Intermediate Hamiltonians for a double Gaussian well

In the continuum in three dimensions, H = −∇² + V(r) (ħ = 1, mass ½), with V(r) = −50e^(−r²) − 30e^(−4r²). Bound the lowest level E with ℓ = 0 and with ℓ = 1, by splitting off a solvable Coulomb Hamiltonian H₀ and projecting the rest on N functions. Errors, in brackets, are relative to the binding energy.

Bounds are rounded outwards (lower ones down, upper ones up), and the Sturmians' κ and Z in the safe direction. Errors come from the printed numbers.

Write H = H₀ + W with W > 0. By Cauchy–Schwarz, W ≥ Σ|i⟩(B⁻¹)ᵢⱼ⟨j| for any N functions, where Bᵢⱼ = ⟨i|1/W|j⟩. Bazley takes H₀'s lowest eigenstates, so the levels are bounded below by those of an N×N matrix, but capped at the first level of H₀ that is left out. Ritz's upper bound uses ⟨i|W|j⟩ in place of B⁻¹. Integrals and eigenvalues are enclosed in interval arithmetic, and errors are measured from the middle of a validated node count's interval. The tables give that matrix's lowest eigenvalue, the cap, and the resulting bounds.

For ℓ = 0, −46.6178937 < E < −46.6178936, and the next level is between −17.14 and −17.13. The base potential −26/r leaves W = 26/r − 50e^(−r²) − 30e^(−4r²). H₀'s levels begin −169, −42.25 and −169/9, and its first two reduced radial functions are r e^(−13r) and (1 − 13r/2)r e^(−13r/2). In the first, ⟨1/W⟩ ≈ 0.00953426, whose inverse 104.885 replaces ⟨W⟩ ≈ 260.828. For N = 2, with normalized functions, B ≈ [[0.00953426, −0.0166588], [−0.0166588, 0.300942]] and B⁻¹ ≈ [[116.116, 6.42764], [6.42764, 3.67870]].
N | matrix's lowest | cap | lower | Ritz | lower, next level
1 | −64.12 | −42.25 | −64.2 (38%) | 92 (297%) | −42.3 (147%)
2 | −55.35 | −169/9 | −55.4 (19%) | −45.2 (3.0%) | −36.2 (111%)
3 | −52.82 | −169/16 | −52.9 (13%) | −45.5 (2.4%) | −34.9 (104%)
4 | −52.14 | −6.76 | −52.2 (12%) | −45.5 (2.4%) | −34.2 (99.6%)
6 | −51.704 | −169/49 | −51.8 (11%) | −45.6 (2.2%) | −33.5 (96%)

The deeper base −94/r, tuned for N = 6, has the levels −2209, −552.25 and −2209/9. In its lowest state, ⟨1/W⟩ ≈ 0.000352305, whose inverse 2838.45 replaces ⟨W⟩ ≈ 4338.23. For N = 2, with normalized functions, B ≈ [[0.0003523048, −0.0001395177], [−0.0001395177, 0.001544134]] and B⁻¹ ≈ [[2943.78, 265.981], [265.981, 671.644]].
N | matrix's lowest | cap | lower | Ritz | lower, next level
1 | 629.5 | −552.25 | −553 (1090%) | 2130 (4670%) | −553 (3130%)
2 | 20.37 | −2209/9 | −246 (428%) | 62 (233%) | −246 (1340%)
3 | −41.06 | −2209/16 | −138.1 (196%) | −35.8 (23%) | −139 (711%)
4 | −46.856 | −88.36 | −88.4 (90%) | −46.34 (0.60%) | −88.4 (416%)
6 | −46.894 | −2209/49 | −46.90 (0.61%) | −46.44 (0.38%) | −45.1 (163%)
The cap sets the lower bound on E at N = 1, 2, 3 and 4.

Bound Coulomb states are not complete, but the Sturmians Sₙ, which are r e^(−κr) times Laguerre polynomials orthonormal in the weight 1/r, are. With a base −Z/r, they make H₀ + κ² diagonal, with entries 2κ(n + 1) − Z for n = 0, 1, …. Projecting W on Sₙ/r then proves E ≥ −κ² if that diagonal plus B⁻¹ is positive, and no omitted entry is negative. Any Z ≥ 26 keeps W positive, and Z is taken about as large as the omitted entries allow. The Ritz column uses its own κ, at which −κ² is its result. For N = 1, κ = 6.914 and Z = 27.6 give the entries −13.772 and 0.056, and B⁻¹ ≈ 13.7745 lifts the first to 0.0025. For N = 2, κ = 6.8357 and Z = 41 give the entries −27.3286, −13.6572 and 0.0142. Then B ≈ [[0.03424616, −0.008110174], [−0.008110174, 0.04517079]], and the sum [[3.16848, 5.47559], [5.47559, 9.46411]] has determinant 0.0048.
N | κ | Z | lower | Sturmian Ritz | time
1 | 6.914 | 27.6 | −47.9 (2.8%) | −34.2 (27%) | 70 ms
2 | 6.8357 | 41 | −46.73 (0.24%) | −46.07 (1.2%) | 0.2 s
3 | 6.82822 | 54 | −46.6246 (0.014%) | −46.44 (0.38%) | 0.3 s
4 | 6.82784 | 68 | −46.6194 (0.0032%) | −46.6131 (0.010%) | 0.4 s
6 | 6.8277315 | 95 | −46.617918 (0.000052%) | −46.61702 (0.0019%) | 0.8 s
From below, two Sturmians beat the best result with six bound states.

For ℓ = 1, −28.426295 < E < −28.426294, and the next level is between −7.093 and −7.092. With the base −26/r, H₀'s levels begin −42.25, −169/9 and −169/16, and its first two reduced radial functions are r²e^(−13r/2) and (1 − 13r/6)r²e^(−13r/3). In the first, ⟨1/W⟩ ≈ 0.2084263, whose inverse 4.79786 replaces ⟨W⟩ ≈ 25.0418. For N = 2, with normalized functions, B ≈ [[0.2084263, −0.08704563], [−0.08704563, 0.1786435]] and B⁻¹ ≈ [[6.02364, 2.93507], [2.93507, 7.02788]].
N | matrix's lowest | cap | lower | Ritz | lower, next level
1 | −37.45 | −169/9 | −37.5 (32%) | −17.2 (39%) | −18.8 (165%)
2 | −36.57 | −169/16 | −36.6 (29%) | −23.9 (16%) | −11.41 (61%)
3 | −36.07 | −6.76 | −36.1 (27%) | −25.1 (12%) | −11.39 (61%)
4 | −35.805 | −169/36 | −35.9 (26%) | −25.5 (10%) | −11.37 (60%)
6 | −35.55 | −169/64 | −35.6 (25%) | −25.8 (9.2%) | −11.36 (60%)

The deeper base −85/r, tuned for N = 6, has the levels −7225/16, −7225/36 and −7225/64. In its lowest state, ⟨1/W⟩ ≈ 0.00158564, whose inverse 630.660 replaces ⟨W⟩ ≈ 825.820. For N = 2, with normalized functions, B ≈ [[0.001585641, −0.0006596490], [−0.0006596490, 0.004579125]] and B⁻¹ ≈ [[670.864, 96.6418], [96.6418, 232.304]].
N | matrix's lowest | cap | lower | Ritz | lower, next level
1 | 179.1 | −7225/36 | −201 (607%) | 375 (1420%) | −201 (2730%)
2 | −9.25 | −7225/64 | −112.9 (297%) | 4.0 (114%) | −113 (1490%)
3 | −27.929 | −72.25 | −72.3 (154%) | −27.4 (3.6%) | −72.3 (919%)
4 | −28.427022 | −7225/144 | −50.2 (77%) | −28.410 (0.057%) | −50.2 (608%)
6 | −28.42913 | −7225/256 | −28.4292 (0.010%) | −28.4214 (0.017%) | −28.3 (299%)
The cap sets the lower bound on E at N = 1, 2, 3 and 4.

With Sturmians, the entries are 2κ(n + 2) − Z. For N = 1, κ = 5.389 and Z = 32.3 give the entries −10.744 and 0.034, and B⁻¹ ≈ 10.7479 lifts the first to 0.0039. For N = 2, κ = 5.3374 and Z = 42 give the entries −20.6504, −9.9756 and 0.6992. Then B ≈ [[0.04749454, −0.007146657], [−0.007146657, 0.04534338]], and the sum [[0.916132, 3.39914], [3.39914, 12.6141]] has determinant 0.0020.
N | κ | Z | lower | Sturmian Ritz | time
1 | 5.389 | 32.3 | −29.05 (2.2%) | −25.7 (9.6%) | 70 ms
2 | 5.3374 | 42 | −28.488 (0.22%) | −27.70 (2.6%) | 0.3 s
3 | 5.3332 | 53 | −28.444 (0.062%) | −28.382 (0.16%) | 0.5 s
4 | 5.33197 | 63 | −28.4300 (0.013%) | −28.382 (0.16%) | 0.5 s
6 | 5.331643 | 85 | −28.42642 (0.00044%) | −28.42543 (0.0030%) | 0.9 s
From below, six Sturmians beat the best result with six bound states.